Hydrogen in a lens-shaped cavity and an electric field

Hard paraboloids keep an electron to r + z < 3 and r − z < 6, with H = −½∇² − 1/r + 0.05z, in atomic units. Enclose E, the lowest level with L_z = 1, in the 3D continuum.

Bounds are rounded outwards (lower ones down, upper ones up), as are the least and greatest ratios before they are added. Gaps come from the printed numbers.

The cavity runs from z = −3 to 1.5, so the free atom gives E ≥ −0.125 − 0.15.

With ξ = r + z, η = r − z and ψ = (x + iy) f(ξ)g(η), r(H − ε)ψ/ψ = α(ξ) + β(η) − 1, where
  αf = −ξf″ − 2f′ + (0.0125ξ² − ½εξ)f,
  βg = −ηg″ − 2g′ + (−0.0125η² − ½εη)g.
For positive f and g that vanish at the wall, min α + min β ≥ 1 proves E ≥ ε, and max α + max β ≤ 1 proves E ≤ ε, since (H − ε)ψ/ψ then has one sign (Barta). Put ξ = 3t in f and η = 6t in g, with derivatives in t from now on. When a quotient's numerator and denominator are expanded in t^j(1 − t)^(n − j), it is a weighted mean of the ratios of their coefficients.

At ε = 0.45:
  24αf = −8t f″ − 16f′ − (16.2t − 2.7t²)f, and a finite α needs f″(1) = −2f′(1),
  f = (1 − t)(21 − 11t − t² + t³) = 21 − 32t + 10t² + 2t³ − t⁴,
  α = (512 − 308.2t + 74.9t² − 13.5t³ − 18.9t⁴ + 2.7t⁵)/[24(21 − 11t − t² + t³)],
  with ratios 512/504 ≈ 1.0159, 2251.8/2256 ≈ 0.9981, 3962.1/3960 ≈ 1.0005, 3482/3408 ≈ 1.0217, 1506/1440 ≈ 1.0458, 249/240 ≈ 1.0375.
  6βg = −t g″ − 2g′ − (8.1t + 2.7t²)g, and a finite β needs g″(1) = −2g′(1),
  g = (1 − t)(6 + 5t − 3t² − 2t³ − t⁴ + t⁵) = 6 − t − 8t² + t³ + t⁴ + 2t⁵ − t⁶,
  β = (2 + 1.4t − 18.7t² + 28.8t³ − 17.7t⁴ + 13.5t⁵ − 5.4t⁶ − 2.7t⁷)/[6(6 + 5t − 3t² − 2t³ − t⁴ + t⁵)],
  with ratios 2/36 ≈ 0.0556, 15.4/282 ≈ 0.0546, 31.7/918 ≈ 0.0345, 26.3/1608 ≈ 0.0164, 8.5/1626 ≈ 0.0052, 9.2/942 ≈ 0.0098, 12.6/288 ≈ 0.0438, 1.2/36 ≈ 0.0333.
Since 0.998 + 0.005 > 1, E ≥ 0.45.

At ε = 0.49:
  αf = −(1/3)t f″ − (2/3)f′ − (0.735t − 0.1125t²)f,
  f = (1 − t)(52 − 26t − 4t² + 3t³) = 52 − 78t + 22t² + 7t³ − 3t⁴,
  α = (52 − 30.22t + 4.96t² + 0.015t³ − 2.655t⁴ + 0.3375t⁵)/(52 − 26t − 4t² + 3t³),
  with ratios 52/52 ≈ 1.0000, 229.78/234 ≈ 0.9820, 404.08/412 ≈ 0.9808, 353.575/355 ≈ 0.9960, 151.375/150 ≈ 1.0092, 24.4375/25 ≈ 0.9775.
  3βg = −0.5t g″ − g′ − (4.41t + 1.35t²)g,
  g = (1 − t)(9 + 10t − 4t² − 7t³ + t⁴ + t⁵) = 9 + t − 14t² − 3t³ + 8t⁴ − t⁶,
  β = (−1 + 1.31t + 2.75t² − 16.86t³ + 15.27t⁴ + 5.04t⁵ − 5.76t⁶ − 1.35t⁷)/[3(9 + 10t − 4t² − 7t³ + t⁴ + t⁵)],
  with ratios −1/27 ≈ −0.0370, −5.69/219 ≈ −0.0260, −10.39/735 ≈ −0.0141, −18.46/1314 ≈ −0.0140, −33.47/1344 ≈ −0.0249, −24.16/783 ≈ −0.0309, −2.7/240 ≈ −0.0113, −0.6/30 ≈ −0.0200.
Since 1.010 − 0.011 < 1, E ≤ 0.49.

Polynomials fitted to flatten α and β do better, and are checked exactly. Numerical solutions guide the fits and each ε. The ranges are taken at ε ≈ E, and gaps are relative to the rise 0.597 above the free level. Degree 2 gave no enclosure.
degree | range of α | range of β | lower | upper | relative gap | seconds
3 | 0.12 | 0.18 | 0.41 | 0.61 | 0.34 | 0.2
4 | 0.016 | 0.13 | 0.429 | 0.519 | 0.15 | 0.2
6 | 1.0e-4 | 0.0026 | 0.4714 | 0.4731 | 0.0028 | 0.1
8 | 2.8e-7 | 1.9e-5 | 0.472232 | 0.472244 | 2.0e-5 | 0.2
11 | 3.6e-11 | 3.3e-8 | 0.472237599 | 0.472237619 | 3.4e-8 | 0.2
α and β approach the separation constants 0.99921 and 0.00079 (uncertified).

Varying the coefficient of z:
coefficient of z | lower | upper
−0.05 | 0.55566 | 0.55567
0 | 0.51490 | 0.51491
0.05 | 0.47223 | 0.47224
0.1 | 0.42768 | 0.42769
E is concave in that coefficient, so at 0.05 the chords give −0.892 ≤ ⟨z⟩ ≤ −0.853.